An atom without the Pauli principle: 32 bosons around a charge 32

In atomic units and in the continuum, 32 bosons of unit mass around a fixed charge 32 have H = Σ (pᵢ²/2 − 32/rᵢ) + Σ 1/rᵢⱼ, with 496 pairs. Bound the lowest energy E.

Final and intermediate bounds are rounded outwards (lower ones down, upper ones up). Gaps and percentages come from the printed numbers.

1. No repulsion. All 32 can be in 1s, so E ≥ −32·32²/2 ≥ −16390.

2. Pair projections. Let Pᵢ project particle i on e^(−32r), outside which its energy is at least −128. Two particles in e^(−32r) have ⟨r₁₂⟩ = 35/512, so by Cauchy–Schwarz 1/rᵢⱼ ≥ (512/35)PᵢPⱼ. With n = Σ Pᵢ,
H ≥ −4096 − 384n + (256/35)n(n − 1).
Raising n lowers this while n < 105/4, so the worst n is 27: E ≥ −4096 − 10368 + 179712/35 = −326528/35 ≥ −9330.

3. Onsager's inequality with a fitted potential. The kernel (1 − e^(−μr))/r < 1/r is positive definite, and completing its square about a potential u(r)/r with u(0) = 0 gives Σ 1/rᵢⱼ ≥ Σ u(rᵢ)/rᵢ − ½∫(u′² + u″²/μ²)dr − 16μ. Choose a positive orbital φ with the cusp 32, and read off the Φ = u/r that makes it the ground state of p²/2 − 32/r + Φ. The rows are at and near φ's optimized power.
For φ = y·e^(−17r) with y = 1/(1 + 15r), the level is −144.5 and Φ = 480y + 225y². Then u′ = 255y² + 450y³, u″ = −15(510y³ + 1350y⁴) and dr = −dy/(15y²), so
∫u′² = (255²/3 + 255·225 + 0.8·225²)/15 = 7970, ∫u″² = 15·(0.8·255² + 4·255·225 + 36·225²/7) ≤ 8129000,
and μ = 80 gives E ≥ −32·144.5 − 7970/2 − 8129000/(2·80²) − 1280 ≥ −10530.
For φ = y²·e^(−12r) with y = 1/(1 + 10r), the level is −72 and Φ = 440y + 300y². Then u′ = 140y² + 600y³, u″ = −10(280y³ + 1800y⁴) and dr = −dy/(10y²), so
∫u′² = (140²/3 + 140·300 + 0.8·300²)/10 ≤ 12060, ∫u″² = 10·(0.8·140² + 4·140·300 + 36·300²/7) ≤ 6466000,
and μ = 70 gives E ≥ −32·72 − 12060/2 − 6466000/(2·70²) − 1120 ≥ −10120.

4. A trial state. All 32 in e^(−ζr), where ⟨1/r₁₂⟩ = 5ζ/8, have ⟨H⟩ = 16ζ² − 1024ζ + 310ζ. At ζ = 357/16, E ≤ −32·(357/16)²/2 = −127449/16 ≤ −7960.

Result: −9330 ≤ E ≤ −7960. Relative to the trial energy's rise above step 1, 8430, the gaps are 16.3% (pair projections) and 25.6% (Onsager, fitted orbital). The best product state has −8200 (uncertified), 1130 above the lower bound and 240 below the upper. For the power 2, the terms in μ come to about 1780, or 82.4% of that bound's gap of 2160.

Second case. 32 bosons of unit mass around a fixed charge 40 have H = Σ (pᵢ²/2 − 40/rᵢ) + Σ 1/rᵢⱼ, with 496 pairs.

1. No repulsion. All 32 can be in 1s, so E ≥ −32·40²/2 = −25600.

2. Pair projections. Let Pᵢ project particle i on e^(−40r), outside which its energy is at least −200. Two particles in e^(−40r) have ⟨r₁₂⟩ = 7/128, so by Cauchy–Schwarz 1/rᵢⱼ ≥ (128/7)PᵢPⱼ. With n = Σ Pᵢ,
H ≥ −6400 − 600n + (64/7)n(n − 1).
Raising n lowers this while n < 525/16, so the worst n is 32: E ≥ −6400 − 19200 + 63488/7 = −115712/7 ≥ −16540.

3. Hulthén screening. With v = δ/(e^(δr) − 1), 32 bosons in the potential −40v have at least S = −16(40 − δ/2)² = −25600 + 640δ − 4δ². A cloud with potential Q(1/r − v) turns p²/2 − 40/r into Q/40 of the screened operator plus 1 − Q/40 of the bare one, and each is filled separately. The kernel w = 1/r − v has a positive Fourier transform (Mathieu's inequality), and w(0) = δ/2. So the w-energy of 32 unit charges and a central −Q, self-energies included, isn't negative: Σ 1/rᵢⱼ ≥ QΣ w(rᵢ) − (32 + Q²)δ/4. The rows show the best Q from a scan of integers, and a few others.
Q = 16: E ≥ (2/5)S − (3/5)·25600 − (32/4 + 256/4)δ ≥ −25600 + 184δ − 1.6δ², at least −20320 for δ = 58.
Q = 22: E ≥ (11/20)S − (9/20)·25600 − (32/4 + 484/4)δ ≥ −25600 + 223δ − 2.2δ², at least −19950 for δ = 51.
Q = 32: E ≥ (4/5)S − (1/5)·25600 − (32/4 + 1024/4)δ ≥ −25600 + 248δ − 3.2δ², at least −20800 for δ = 39.

4. Onsager's inequality with a fitted potential. The kernel (1 − e^(−μr))/r < 1/r is positive definite, and completing its square about a potential u(r)/r with u(0) = 0 gives Σ 1/rᵢⱼ ≥ Σ u(rᵢ)/rᵢ − ½∫(u′² + u″²/μ²)dr − 16μ.
For φ = y^0.7·e^(−25.3r) with y = 1/(1 + 21r), the level is −320.045 and Φ = 680.61y + 262.395y². Then u′ = 418.215y² + 524.79y³, u″ = −21(836.43y³ + 1574.37y⁴) and dr = −dy/(21y²), so
∫u′² = (418.215²/3 + 418.215·262.395 + 0.8·262.395²)/21 ≤ 10630, ∫u″² = 21·(0.8·418.215² + 4·418.215·262.395 + 36·262.395²/7) ≤ 19600000,
and μ = 100 gives E ≥ −32·320.045 − 10630/2 − 19600000/(2·100²) − 1600 ≥ −18140.
For φ = y^1.3·e^(−21.8r) with y = 1/(1 + 14r), the level is −237.62 and Φ = 651.56y + 293.02y². Then u′ = 358.54y² + 586.04y³, u″ = −14(717.08y³ + 1758.12y⁴) and dr = −dy/(14y²), so
∫u′² = (358.54²/3 + 358.54·293.02 + 0.8·293.02²)/14 ≤ 15480, ∫u″² = 14·(0.8·358.54² + 4·358.54·293.02 + 36·293.02²/7) ≤ 13510000,
and μ = 90 gives E ≥ −32·237.62 − 15480/2 − 13510000/(2·90²) − 1440 ≥ −17620.

5. A trial state. All 32 in e^(−ζr), where ⟨1/r₁₂⟩ = 5ζ/8, have ⟨H⟩ = 16ζ² − 1280ζ + 310ζ. At ζ = 485/16, E ≤ −32·(485/16)²/2 = −235225/16 ≤ −14700.

Result: −16540 ≤ E ≤ −14700. Relative to the trial energy's rise above step 1, 10900, the gaps are 16.9% (pair projections), 48.2% (Onsager, Hulthén cloud) and 26.8% (Onsager, fitted orbital). The best product state has −14930 (uncertified). For the power 1.3, the terms in μ come to about 2270, or 77.7% of that bound's gap of 2920.